Sturmian bounds for H₅⁴⁺ as a piece of the body-centred cubic lattice

Nuclei 1–5, each of charge 1, are fixed at (0,2,1), (1,1,0), (1,1,2), (2,0,1) and (2,2,3), in units of 2.5/√3. An electron in ℝ³, at distances r₁, …, r₅ from them, has H = −½Δ − 1/r₁ − … − 1/r₅ in atomic units. We enclose its ground energy E.

Bounds are rounded outwards (lower ones down, upper ones up), and the ratios Mv/v up for E's lower bound and down for its upper one. Gaps and percentages of −E come from the printed bounds.

The point group Cs makes the sites within {1,4} equivalent. The table gives the distances Rᵢⱼ, the potential of the other charges Zⱼ, and ⟨H⟩ (rounded up) in each nucleus's own 1s orbital. Distances, overlaps and matrices are shown rounded, but used unrounded.
site | to 1 | to 2 | to 3 | to 4 | to 5 | Σ Zⱼ/Rᵢⱼ | 1s energy
1 | 0 | 2.5 | 2.5 | 4.08 | 4.08 | 1.29 | −1.77
2 | 2.5 | 0 | 2.89 | 2.5 | 4.79 | 1.36 | −1.83
3 | 2.5 | 2.89 | 0 | 2.5 | 2.5 | 1.55 | −2.01
5 | 4.08 | 4.79 | 2.5 | 4.08 | 0 | 1.10 | −1.58
Site 3 gives E ≤ −2.01, and merging all 5 units of charge gives E ≥ −12.5.

In the inner product of −½Δ + k²/2, k/rᵢ = Σₙ Pᵢₙ/n, where Pᵢₙ projects on the n² Sturmians of shell n about site i (hydrogen orbitals, all with exponent k). So H ≥ −k²/2 exactly when K = Σ ZᵢPᵢₙ/n is at most k (Birman–Schwinger). Past shell N, replacing 1/n by 1/(N+1) raises K and gives a lower bound on E, while replacing it by 0 gives an upper bound. As Σₙ Pᵢₙ = 1, either leaves a finite matrix.

For N = 1, K ≤ 2.5 + ½Σ ZᵢPᵢ₁, and that sum's nonzero eigenvalues are those of Mᵢⱼ = S(Rᵢⱼ)Zⱼ, with the overlap S(R) = (1+kR)e^(−kR). For a positive v, the top one lies between the least and greatest (Mv)ᵢ/vᵢ (Collatz–Wielandt). At k = 3.05, S(2.5) = 0.0042, S(2.89) = 0.0015 and the rest are under 0.0005. With v = 1 the greatest ratio is 1.015. So K ≤ 2.5 + 1.015/2 ≤ 3.05, and E ≥ −4.65125.
For the upper bound, K ≥ Σ ZᵢPᵢ₁. At k = 1.35, S(2.5) = 0.150, S(2.89) = 0.099, S(4.08) = 0.026 and S(4.79) = 0.012. Here are M, with its columns summed over equivalent sites, and a v:
M | 1,4 | 2 | 3 | 5 | v | Mv/v
1 | 1.026 | 0.150 | 0.150 | 0.026 | 3 | 1.393
2 | 0.299 | 1 | 0.099 | 0.012 | 3 | 1.439
3 | 0.299 | 0.099 | 1 | 0.150 | 4 | 1.373
5 | 0.053 | 0.012 | 0.150 | 1 | 2 | 1.395
So K reaches 1.373 ≥ 1.35, and E ≤ −0.91125.

More shells, with k tuned, give these bounds in interval arithmetic. Only functions invariant under Cs are needed, as the ground state is positive.
N | functions | tail 5/(N+1) | lower | upper | gap/(−E) | time
1 | 4 | 5/2 | −4.52 | −0.94 | 167% | 40 ms
2 | 17 | 5/3 | −2.82 | −1.35 | 68% | 40 ms
3 | 44 | 5/4 | −2.32 | −1.75 | 27% | 40 ms
4 | 90 | 1 | −2.21 | −2.00 | 9.8% | 50 ms
6 | 259 | 5/7 | −2.169 | −2.128 | 1.9% | 0.1 s
8 | 564 | 5/9 | −2.160 | −2.142 | 0.84% | 0.4 s
12 | 1742 | 5/13 | −2.1552 | −2.1497 | 0.26% | 5.0 s
From N = 8 to 12 the gap falls like N^−2.9. The upper bound passes site 3's −2.01 by N = 6. An uncertified Ritz calculation in 251 Gaussians gives −2.1531.

A cut only misprices the weight beyond it. Here, uncertified, are the N = 12 trial state's weights ⟨Pᵢₙ⟩ in percent, the Gaussians' ⟨1/rᵢ⟩ = −∂E/∂Zᵢ, and the same derivative of the N = 2 lower bound.
site | n=1 | 2 | 3 | 4 | 5 | 6 | n>6 | ⟨1/rᵢ⟩ | at N=2
1 | 9.8 | 18.5 | 30.3 | 26.3 | 9.1 | 1.9 | 4.1 | 0.491 | 1.01
2 | 13.5 | 20.9 | 28.9 | 22.8 | 7.5 | 2.2 | 4.2 | 0.535 | 1.07
3 | 38.8 | 30.4 | 18.5 | 8.4 | 1.5 | 0.7 | 1.7 | 0.808 | 1.23
5 | 1.8 | 6.3 | 19.1 | 31.9 | 24.6 | 8.7 | 7.6 | 0.339 | 0.796
So ⟨−½Δ⟩ ≈ −2.153 + 2×0.491 + 0.535 + 0.808 + 0.339 ≈ 0.51. Cutting only some sites from 8 shells to 2 drops the lower bound from −2.160 to −2.329 for {1,4} (7.9% of −E), −2.306 for {5} (6.8%), −2.236 for {2} (3.5%) and −2.188 for {3} (1.3%).

Taking one nucleus away, with the others fixed, releases its repulsion less the rise in E:
removed | N | new E | repulsion lost | net energy released
1 | 8 | [−1.760, −1.744] | [1.2898, 1.2899] | [0.878, 0.901]
2 | 15 | [−1.7388, −1.7361] | [1.3553, 1.3554] | [0.9362, 0.9445]
3 | 11 | [−1.6098, −1.6007] | [1.5464, 1.5465] | [0.991, 1.007]
5 | 16 | [−1.8500, −1.8481] | [1.0987, 1.0988] | [0.7916, 0.7991]
Losing nucleus 3 provably releases most among these.